Entropy of multiple bonds with restricted valence on the square lattice

Each edge of the infinite square lattice has a bond order from 0 to 3, and the four orders at a vertex must sum to 3, 4, 5, 6 or 7. All such assignments have weight 1. Bound κ = lim Z^(1/N), where Z sums these weights on a rectangle of N vertices, with the outgoing edges free. The entropy per vertex is ln κ.

Bounds are rounded outwards (lower ones down, upper ones up), and the gaps between them come from the printed numbers.

Let λₙ and μₙ be the growth factors of Z per row on an open strip and on a cylinder, with rows of n vertices. Building Z column by column instead uses a matrix S that is symmetric, because the weights are mirror symmetric. Rayleigh's principle for S, with half of a strip as trial vector, gives κ^(n−m) ≥ λₙ/λₘ for even m < n, and tr Sⁿ gives κⁿ ≤ μₙ for even n (Calkin–Wilf).

Each growth factor is the top eigenvalue of a transfer matrix T, in which a row stands for the n edges that lead to the next. Rows equivalent under spatial symmetry form one class. Entry (i, j) sums the weights of all rows of class j that can follow one of class i. Rows that are forbidden, or that nothing can follow, are left out.

With no vertices a row is one free edge, so λ₀ = 4.
Strip of 1, on 0, 1, 2, 3: T = [10 13 14 13; 13 14 13 10; 14 13 10 6; 13 10 6 3] maps (41, 42, 37, 28) to (1838, 1882, 1658, 1259), so 1882/42 ≤ λ₁ ≤ 1259/28. Numerically, λ₁ ≈ 44.837.
Strip of 2, on 00, 01, 02, 03, 11, 12, 13, 22, 23, 33: T = [30 72 70 58 45 92 80 50 92 45; 36 80 75 60 46 90 75 46 80 36; 35 75 70 56 40 75 61 35 57 23; 29 60 56 49 29 51 43 21 33 12; 45 92 80 58 50 92 70 45 72 30; 46 90 75 51 46 80 57 36 53 20; 40 75 61 43 35 57 40 23 32 11; 50 92 70 42 45 72 46 30 40 14; 46 80 57 33 36 53 32 20 25 8; 45 72 46 24 30 40 22 14 16 5] maps (27, 27, 23, 17, 28, 25, 19, 23, 18, 15) to (13911, 13878, 11862, 8685, 14336, 12717, 9674, 11712, 9245, 7568), so 7568/15 ≤ λ₂ ≤ 11862/23. Numerically, λ₂ ≈ 512.05.
Cylinder of 2, joined both ways round, on 00, 01, 02, 03, 11, 12, 13, 22, 23, 33: T = [10 20 18 14 13 24 20 14 24 13; 10 22 19 14 12 24 19 12 22 10; 9 19 18 12 10 19 16 9 15 6; 7 14 12 13 7 12 10 5 8 3; 13 24 20 14 14 24 18 13 20 10; 12 24 19 12 12 22 15 10 16 6; 10 19 16 10 9 15 12 6 9 3; 14 24 18 10 13 20 12 10 12 6; 12 22 15 8 10 16 9 6 9 3; 13 20 12 6 10 12 6 6 6 3] maps (48, 47, 38, 26, 49, 43, 32, 41, 33, 29) to (6520, 6336, 5178, 3523, 6653, 5864, 4341, 5605, 4484, 3905), so 3905/29 ≤ μ₂ ≤ 5605/41. Numerically, μ₂ ≈ 135.77.

Each eigenvalue lies between a Rayleigh quotient and the largest ratio (Tv)ᵢ/vᵢ of a positive vector (Collatz–Wielandt), and what follows uses those enclosures unrounded, or the exact values. The table takes the best m, and gives the least gap so far in ln κ over the entropy, Δ ≈ 2.43 per vertex. The time at n = 5 includes finding μ₅.
n | m | κ ≥ | κ ≤ | gap/Δ | time
1 | 0 | 11.2093 | – | – | <0.01 s
2 | 0 | 11.3142 | 11.6519 | 1.2% | <0.01 s
3 | 2 | 11.4058 | – | 0.88% | <0.01 s
4 | 2 | 11.4070 | 11.4150 | 0.029% | 0.01 s
5 | 4 | 11.4080 | – | 0.025% | 0.04 s
6 | 4 | 11.40804 | 11.40838 | 0.0012% | 0.3 s
7 | 6 | 11.40806 | – | 0.0012% | 0.2 s
8 | 6 | 11.408061 | 11.408080 | 6.9×10⁻⁵% | 4 s
9 | 8 | 11.408061 | – | 6.9×10⁻⁵% | 4 s

Parity matters here: λ₂/λ₁ = 11.420 exceeds κ and μ₃^(1/3) = 11.370 is below κ.

Altogether 11.408061 ≤ κ ≤ 11.408080, so 2.4343202 ≤ ln κ ≤ 2.4343219. With activities exp(∓0.005/2) for state 3, μ₈ gives κ ≤ 11.399199 and κ ≤ 11.416980. By convexity, with κ ≥ 11.408061, its share ρ of the edges obeys 0.15542 ≤ ρ ≤ 0.15631.